Temple and Schur bounds for Ni₄ as a centred triangle

All 4 sites are Ni²⁺ (s = 1). H = Σ J Sᵢ·Sⱼ over 6 bonds (model values, cm⁻¹):
J = 20 on 1–2, 1–4
J = 10 on 1–3
J = −5 on 2–4
J = −4 on 2–3, 3–4
Bound E(S), the lowest energy of total spin S, and find the ground state's spin.

Bounds are rounded outwards (lower ones down, upper ones up), and the squared elements w and the terms of Schur's sum are rounded up. Errors and differences come from the printed numbers.

With S(…) summing spins, H is H₀ = −5 S₂·S₄ − 4 S(2,4)·S₃ + 20 S₁·S(2,3,4) plus V = −10 S₁·S₃. If S(2,4) and S(2,3,4) have spins a and b, H₀ has Kambe's levels ε = −0.5 a(a+1) − 12 b(b+1) + 10 S(S+1) − 6. Also −10 S₁·S₃ ≥ −10×1×1 = −10.

By Weyl, a sector's nth level is at least its nth ε − 10; ρ is this bound for n = 2. Its first Kambe state has ⟨H⟩ = η ≥ E, where each bond of V adds J × projection factors × the dot product of the groups it joins. V's squared elements w to other states follow from 6j symbols, and only nonzero ones are listed. Temple gives E ≥ η − Σw/(ρ − η) if η < ρ. The Schur complement gives E ≥ L if L < ρ and Σ w/(ε − 10 − L) ≤ η − L.

S = 2, 6 multiplets: (a, b) = (2, 3) at ε = −93, (2, 2) at −21, (1, 2) at −19, (2, 1) at 27, …
  η = −93 − 10×(1/3)×(−4) = −239/3, between −79.6667 and −79.6666, and ρ = −31.
  To (2, 2) at −21: w = 10²×28/45 < 62.223
  Temple: E ≥ −79.6667 − 62.223/48.6666 ≥ −80.95.
  Schur: L = −80.92 works, as 62.223/49.92 ≤ 1.2465 ≤ 1.2533.

S = 1, 6 multiplets: (a, b) = (2, 2) at ε = −61, (1, 2) at −59, (2, 1) at −13, (1, 1) at −11, …
  η = −61 − 10×(1/6)×(−3) = −56, and ρ = −69.
  To (2, 1) at −13: w = 10²×3/4 = 75
  Temple fails, as η ≥ ρ.
  Schur: L = −69.01 works, as 75/46.01 ≤ 1.631 ≤ 13.01. Only L < ρ stops L from rising, although V doesn't couple the first state to the second.

Diagonalization certifies −80.70079 ≤ E(2) ≤ −80.70078. Errors from that upper end, relative to η − E ≈ −79.6666 + 80.70078 = 1.03418, with Schur and Ritz keeping the lowest Kambe states exactly:
  Weyl: ≥ −103 (2156%)
  Temple: ≥ −80.95 (24%)
  1 state: ≥ −80.92 (21%), ≤ −79.6666 (100%)
  2 to 3 states: ≥ −80.7039 (0.30%), ≤ −80.680 (2.0%)
  5 states: ≥ −80.70079 (<0.01%), ≤ −80.70078 (<0.01%)
With the true second level, about −20.831, in place of ρ, Temple's formula would give −79.6666 − 62.223/58.8356 ≈ −80.724, an error of 2.2%.

For other spins Weyl gives E(0) ≥ −43 from (2, 1), E(3) ≥ −43 from (2, 3), E(4) ≥ 37 from (2, 3). So S = 2 is lowest, by between −69.01 + 80.70078 = 11.69078 and −56 + 80.70079 = 24.70079 cm⁻¹.